Freezing one spin at a time: a lower bound for a 12-site piece of the triangular lattice in the attractive Hubbard model

The sites, with one orbital each, lie on a triangular grid:

 1   2   3
   4   5   6   7   8
             9      10
              11  12

The 17 nearest-neighbour bonds are 1–2–3, 4–5–6–7–8, 11–12, 1–4, 2–4, 2–5, 3–5, 3–6, 6–9, 7–9, 8–10, 9–11 and 10–12. The Hamiltonian is H = −Σ tᵢⱼhᵢⱼ + U Σ nᵢ↑nᵢ↓, where hᵢⱼ = Σσ (c†ᵢσ cⱼσ + h.c.) hops along a bond. The hopping tᵢⱼ is −0.5 on 2–3, and −1 on the other bonds, with U = −2.

We bound E₀, the lowest energy of this finite lattice model with 12 electrons, from below using only 12×12 matrices.

Bounds are rounded outwards (lower ones down, upper ones up), unless marked “about”. Gaps and percentages come from the printed numbers.

The one-electron levels are −2, −1.961, −1.517, −1.112, −1, −0.685, −0.552, 0.817, 1, 1.535, 2.332 and 3.143, so 12 free electrons close a shell below a gap of 0.133. Minimizing the one-body part and the interaction separately gives about −28.55. From above, the best determinant found gives −22.914 and a Lanczos vector of spin 0 over 853,776 determinants gives E₀ ≤ −23.644, a correlation energy of 0.730.

Every multiplet has a state with six electrons of each spin. Write H = H↑ + H↓, where H↑ has the up spins' one-body terms and half of the interaction. The down electrons don't move in H↑ (a Falicov–Kimball model), so its minimum is found by freezing them on six sites, lowering those by 1, and filling the lowest six levels. H↓ has the same minimum. There are 924 patterns, in 508 symmetry classes, and all were bounded in interval arithmetic in 0.03 s. These are the lowest eight and the highest two. A bond is cut if just one of its ends holds a frozen electron.

frozen on | equivalent patterns | bonds cut | moving electrons there | energy ≥
{2, 3, 4, 7, 9, 10} | 2 | 12 | 4.19 | −12.0763
{2, 4, 6, 7, 10, 11} | 2 | 14 | 4.21 | −12.0615
{2, 3, 4, 5, 7, 9} | 1 | 8 | 4.03 | −12.0317
{2, 5, 6, 7, 10, 11} | 2 | 13 | 4.19 | −12.0242
{2, 3, 4, 5, 7, 10} | 2 | 9 | 4.08 | −12.0187
{2, 3, 4, 6, 7, 10} | 2 | 11 | 4.11 | −12.0054
{1, 2, 4, 5, 7, 9} | 1 | 7 | 4.07 | −12.0019
{2, 3, 4, 6, 9, 10} | 2 | 11 | 4.14 | −11.9997
{1, 3, 8, 10, 11, 12} | 1 | 7 | 3.69 | −11.4626
{1, 3, 4, 8, 10, 12} | 2 | 8 | 3.60 | −11.4560

With {2, 3, 4, 7, 9, 10} frozen, the filled levels are −2.613, −2.341, −2.214, −1.863, −1.763 and −1.282, and the next is −0.686. Before rounding, the filled levels add up to the table's first energy, so E₀ ≥ 2×(−12.0763) = −24.1526. That closes 90% of the distance from −28.55 to the upper bound and leaves 70% of the correlation energy.

Nothing yet makes the frozen and the moving electrons share one density, as the two spins do at Sᶻ = 0 in any multiplet. Adding Σ wᵢ(nᵢ↑ − nᵢ↓) to H↑ and subtracting it from H↓ leaves H unchanged, and keeps the halves mirror images. A moving electron now pays wᵢ and a frozen one −wᵢ. The table gives mean densities per spin and site for the pattern above, each rounded on its own, and tuned values of w, with w₁ = 0.

equivalent sites | frozen | moving | trial state | w
1 | 0 | 0.27 | 0.26 | 0
2 | 1 | 0.74 | 0.71 | −0.32
3 | 1 | 0.78 | 0.47 | −0.1
4 | 1 | 0.73 | 0.56 | −0.23
5 | 0 | 0.40 | 0.50 | −0.19
6 | 0 | 0.37 | 0.57 | −0.19
7, 9 | 1 | 0.65 | 0.56 | −0.18
8, 11 | 0 | 0.25 | 0.42 | −0.05
10, 12 | 1/2 | 0.46 | 0.49 | −0.19

lowest patterns now | bonds cut | filled levels' sum ≥ | Σw over the pattern | energy ≥
{2, 5, 6, 7, 10, 11} | 13 | −13.0792 | −1.12 | −11.9592
{2, 6, 7, 8, 10, 11} | 11 | −12.9387 | −0.98 | −11.9587
{3, 4, 5, 7, 10, 11} | 13 | −12.8981 | −0.94 | −11.9581
{2, 4, 6, 7, 10, 11} | 14 | −13.1177 | −1.16 | −11.9577
{2, 3, 4, 7, 10, 11} | 13 | −13.0270 | −1.07 | −11.9570
{1, 3, 4, 5, 9, 10} | 11 | −12.8465 | −0.89 | −11.9565

So E₀ ≥ 2×(−11.9592) = −23.9184, and the gap shrinks by 46%, to 38% of the correlation energy. For other U and electron numbers N the same steps give:

U | N | a lowest pattern at w = 0 | bonds cut | E₀ ≥ | with tuned w | E₀ ≤ (determinant)
−4 | 12 | {2, 4, 6, 7, 10, 11} | 14 | −33.191 | −32.892 | −30.555
0.5 | 12 | {1, 5, 8, 10, 11, 12} | 8 | −15.290 | −15.153 | −14.999
2 | 12 | {1, 5, 6, 8, 10, 11} | 12 | −12.153 | −11.823 | −10.624
4 | 12 | {1, 3, 5, 7, 10, 11} | 14 | −9.191 | −8.906 | −6.250
8 | 12 | {1, 3, 5, 7, 10, 11} | 14 | −5.878 | −5.694 | −3.264
16 | 12 | {1, 3, 5, 7, 10, 11} | 14 | −3.238 | −3.180 | −1.650
−2 | 6 | {5, 6, 7} | 7 | −13.818 | −13.478 | −12.902
−2 | 8 | {2, 4, 5, 6} | 7 | −17.634 | −17.307 | −16.489
−2 | 10 | {2, 4, 7, 9, 10} | 11 | −21.146 | −20.779 | −19.929
−2 | 14 | {2, 3, 4, 6, 7, 10, 11} | 13 | −26.913 | −26.823 | −25.925
−2 | 16 | {1, 3, 4, 5, 7, 9, 10, 12} | 12 | −27.901 | −27.711 | −26.969
−2 | 18 | {1, 3, 4, 5, 7, 8, 9, 10, 11} | 10 | −28.445 | −28.197 | −27.667